Ground state of 25 particles with the Coulomb repulsion 1/r in an annulus

25 identical classical particles are confined to the flat annulus 0.5 ≤ ρ ≤ 1. Each of the 300 pairs adds v = 1/r, with r the straight-line distance. Enclose the lowest energy E₀ over all configurations.

Bounds, including the cost of any other n, are rounded outwards (lower ones down, upper ones up). Gaps come from the printed bounds.

The tangent in r² at r = 1.44 gives v ≥ 1.0416 − 0.16745r² (rounded outwards). All points lie in a ball of squared radius 1, so Σ_pairs r² ≤ 625, and E₀ ≥ 207. A regular 25-gon at ρ = 1 has the distances 0.251, 0.497, 0.736, 0.964, 1.176, 1.369, 1.541, 1.689, 1.81, 1.902, 1.965, 1.996. Unrounded, they give v = 3.989, 2.011, 1.358, 1.038, 0.8507, 0.7304, 0.6489, 0.5922, 0.5526, 0.5257, 0.5090, 0.5010, so E₀ ≤ 332.7.

The best of 600 numerical descents (5 mirror lines), with its particles grouped by ρ, and with distances and energies from the unrounded positions:
particles | ρ | azimuths φ (°) | nearest r | Σv within
5 | 0.5 | 45 117 189 261 333 | 0.512 | 13.764
20 | 1 | 0 18 36 54 72 90 108 126 144 162 180 198 216 234 252 270 288 306 324 342 | 0.311 | 198.696
Pairs between rows add 107.307. The total, verified and rounded up, gives E₀ ≤ 319.767.

Let K(x, x′) = Σ_m K_m(ρ, ρ′) cos m(φ − φ′). If each K_m is a positive semidefinite form in a few functions of ρ, then Σ_ij K, with i = j included, is a sum of squares. Subtracting it and sharing the one-body terms among the pairs gives E₀ ≥ 300 min [v − 2K(x, x′) + W(x) + W(x′)] with W = −K(x, x)/24. With functions adapted to the trial configuration above, a semidefinite program picks K at sampled positions, and the minimum is then bounded rigorously on small cells that cover all positions. Its dual, the relaxed optimum, is a pair distribution that no configuration need have. The table gives its (uncertified) particle count and mean ρ in zones cut midway between the rows above. Gaps are relative to 25a|v′(a)| = 79.9, with a = 0.313 the median nearest distance.
functions for m = 0, 1, … | relaxed optimum | lower bound | gap | seconds
3 2 1 1 1 1 | 1.1 at 0.51, 23.9 at 1 | 289.3 | 38% | 4.8
4 2 2 2 2 1 1 1 1 | 3.06 at 0.51, 21.94 at 1 | 308.8 | 14% | 4.6
5 3 3 3 3 3 2 2 2 1 1 1 1 1 | 4.45 at 0.5, 20.55 at 1 | 318.40 | 1.7% | 6.3
6 5 5 5 4 4 4 4 4 3 3 3 2 2 1 1 1 1 1 1 | 4.95 at 0.5, 20.05 at 1 | 319.714 | 0.066% | 7.0
7 6 6 6 6 6 6 6 6 5 5 5 5 4 4 4 3 3 2 2 2 2 1 1 1 1 1 1 | 4.97 at 0.5, 20.03 at 1 | 319.719 | 0.060% | 8.4

A harmonic costs nothing on a thin ring where its own sum vanishes. On the trial's largest row, the unrounded angles give Σ_ij cos m(φ − φ′) = 0, 0, 0, 0, 0.02, 0, 0, 0, 0, 0.0004, 0, 0, 0, 0 for m = 1 to 14. Most of the best kernel's gap of 0.048 is lost in passing from sampled positions to whole cells.

The number n of particles with ρ < 0.75 is 5 in the trial and 4.97 in the best kernel's relaxed optimum. Once n is fixed, pairs with two, one or no particles there can have separate minima. For n = 5 a new kernel gives 10 × 1.0387604 + 100 × 1.0762831 + 190 × 1.0616534 ≥ 319.730. One more kernel is made for n = 0 to 4 together and one for n = 6 to 25 together (19 s in all), and each n takes the best bound from any kernel, the earlier ones included:
n | E, at least
0 to 2 | 322.327
3 | 321.353
4 | 320.223
5 | 319.730
6 | 320.573
7 | 321.943
8 to 25 | 323.369
Every ground state thus has n = 5, and any other n costs at least 0.45 more. In all, 319.730 ≤ E₀ ≤ 319.767, a gap of 0.046% against the tangent's 141%.